Contact forces on a line: energy bounds for AAAABC with masses 1 : 1 : 1

Particles on a continuous line, at zero total momentum, have H = Σpᵢ²/2mᵢ − Σgᵢⱼ δ(xᵢ − xⱼ), with ħ = 1, masses m_A = 1, m_B = 1 and m_C = 1, and couplings g_AA = 3, g_AB = 3, g_AC = 1 and g_BC = 2. Like particles are bosons. Bound the bottom E of the spectrum of AAAABC, and test its stability.

Bounds given as decimals are rounded outwards (lower ones down, upper ones up), and decimal values of ε down. Percentages come from the printed numbers.

Pairs. If the kinetic energy is shared out as Σaᵢⱼpᵢⱼ², with pᵢⱼ conjugate to xᵢ − xⱼ, each attractive pair contributes at least −g²/4a. With μ the reduced mass, the naive a = 1/(10μ) drops the pairs' overall motion, and Hall and Post's a = (mᵢ + mⱼ)/(2μΣm) does not. Their optimized version also mixes spectators' momenta into each pᵢⱼ (particles are numbered alphabetically). Percentages are gaps to the best upper bound, relative to its size.
The attractive pairs AA, AB, AC and BC get a = (1/5, 1/5, 1/5, 1/5) and E ≥ 6 × (−45/4) + 4 × (−45/4) + 4 × (−5/4) − 5 = −245/2 (131%), or a = (1/3, 1/3, 1/3, 1/3) and E ≥ 6 × (−27/4) + 4 × (−27/4) + 4 × (−3/4) − 3 = −147/2 (39%). With p₁₂ = (p₁ − p₂)/2, p₁₅ = (p₁ − p₅)/2 − (1/36)p₆, p₁₆ = (p₁ − p₆)/2 + (13/62)(p₂ + p₃ + p₄) + (6/31)p₅ and p₅₆ = (p₅ − p₆)/2 + (13/60)(p₁ + p₂ + p₃ + p₄), the shares can be a = (0.39070, 0.37948, 0.17116, 0.33218), rounded down, and E ≥ −67.13 (27%).

Orderings. Cut space into the orderings of the particles, and split each contact's g into shares y and y′ for the two orderings that meet there. In one ordering, give the particles numbers u that step up by y from left to right. Completing the squares |∂ᵢΨ + 2mᵢuᵢΨ|², with Σmu shifted to 0, absorbs those shares and leaves the energy ε = −2[Σmu² − (Σmu)²/Σm], so E ≥ min ε. One choice is y = g/2. Another is Barta's, 2mᵢuᵢ = −∂ᵢ ln ψ for ψ = exp(−Σκᵢⱼ|xᵢ − xⱼ|) with κ = μg, and then ε is ψ's local energy. Mirror images are counted together.
Here κ = 3/2 (AA), 3/2 (AB), 1/2 (AC) and 1 (BC).
ordering | ε for y = g/2 | 2mu from ψ | its ε
AAAABC | −215/3 | −13/2, −7/2, −1/2, 5/2, 5, 3 | −95/2
AAAACB | −155/3 | −13/2, −7/2, −1/2, 5/2, 1, 7 | −111/2
AAABAC | −785/12 | −13/2, −7/2, −1/2, 2, 11/2, 3 | −49
AAABCA | −665/12 | −13/2, −7/2, −1/2, 2, 2, 13/2 | −105/2
AAACAB | −449/12 | −13/2, −7/2, −1/2, 0, 7/2, 7 | −58
AAACBA | −545/12 | −13/2, −7/2, −1/2, 0, 4, 13/2 | −113/2
AABAAC | −785/12 | −13/2, −7/2, −1, 5/2, 11/2, 3 | −101/2
AABACA | −187/4 | −13/2, −7/2, −1, 5/2, 2, 13/2 | −54
AABCAA | −140/3 | −13/2, −7/2, −1, 1, 7/2, 13/2 | −111/2
AACAAB | −449/12 | −13/2, −7/2, −1, 1/2, 7/2, 7 | −117/2
AACABA | −449/12 | −13/2, −7/2, −1, 1/2, 4, 13/2 | −57
ABAAAC | −785/12 | −13/2, −4, −1/2, 5/2, 11/2, 3 | −52
ABAACA | −187/4 | −13/2, −4, −1/2, 5/2, 2, 13/2 | −111/2
ACAAAB | −187/4 | −13/2, −2, −5/2, 1/2, 7/2, 7 | −57
BAAAAC | −785/12 | −7, −7/2, −1/2, 5/2, 11/2, 3 | −107/2
Halving is limited by AAAABC, where u = (0, 3/2, 3, 9/2, 6, 7) and E ≥ −2[233/2 − 22²/6] = −215/3 (35%). Barta's choice is limited by AACAAB, and gives E ≥ −117/2 (10%).

Best shares. Maximizing min ε, with y + y′ ≥ g at each contact, is a convex problem, whose solution is rounded here. The last column compares its multipliers with the orderings' probabilities in the best one-term trial state, each rounded so that they add up to 1.
ordering | y | ε | probability
AAAABC | 1.5, 1.5, 1.5, 1.377, −0.51 | −53.09 | 0.097 / 0.105
AAAACB | 1.5, 1.5, 1.5, −0.488, 2.51 | −53.08 | 0.059 / 0.054
AAABAC | 1.5, 1.5, 1.411, 1.623, −0.828 | −53.09 | 0.096 / 0.100
AAABCA | 1.5, 1.5, 1.314, 0.265, 1.828 | −53.08 | 0.057 / 0.054
AAACAB | 1.5, 1.5, 0.326, 1.488, 1.665 | −53.09 | 0.048 / 0.045
AAACBA | 1.5, 1.5, 0.294, 1.735, 1.335 | −53.07 | 0.050 / 0.047
AABAAC | 1.5, 1.427, 1.589, 1.5, −0.865 | −53.07 | 0.095 / 0.100
AABACA | 1.5, 1.356, 1.686, −0.061, 1.865 | −53.09 | 0.056 / 0.054
AABCAA | 1.5, 1.314, 1, 1.061, 1.5 | −53.08 | 0.050 / 0.047
AACAAB | 1.5, 1.128, 0.674, 1.5, 1.646 | −53.08 | 0.047 / 0.045
AACABA | 1.5, 1.097, 0.706, 1.686, 1.354 | −53.10 | 0.049 / 0.047
ABAAAC | 1.436, 1.573, 1.5, 1.5, −0.891 | −53.09 | 0.094 / 0.100
ABAACA | 1.382, 1.644, 1.5, −0.097, 1.891 | −53.08 | 0.055 / 0.054
ACAAAB | 1.919, −0.128, 1.5, 1.5, 1.618 | −53.08 | 0.054 / 0.052
BAAAAC | 1.564, 1.5, 1.5, 1.5, −0.919 | −53.09 | 0.093 / 0.096
So E ≥ −53.10, and with six decimals in y, E ≥ −53.079 (0.13%, 0.1 s).

Upper bounds. The state exp(−Σ c × gap between neighbours) is continuous if each rate c depends only on the two groups that the gap separates, and an ordering then has weight Π1/c, as does its mirror image.
Barta's ψ has c = 13/2 (A|AAABC), 7 (B|AAAAC), 3 (C|AAAAB), 10 (AA|AABC), 21/2 (AB|AAAC), 17/2 (AC|AAAB), 8 (BC|AAAA), 21/2 (AAA|ABC) and 11 (AAB|AAC), and the weighted mean of its ε gives E ≤ −52.82. Rates (6.5, 6.8, 3.5, 10, 10, 8.8, 8.4, 11, 11) give −52.864, and a sum of six such terms gives −53.011 (10 s).

Result. The same method bounds the fragments, whose energies are the break-up thresholds. For the whole cluster, −53.079 ≤ E ≤ −53.011. The thresholds obey E(AAAAB) ≥ −45.000, E(AAABC) ≥ −28.095, E(AAAAC) ≥ −26.321 and E(AAAA) + E(BC) ≥ −23.500, and the rest are no lower than the last, so AAAABC is stable by at least 8.0.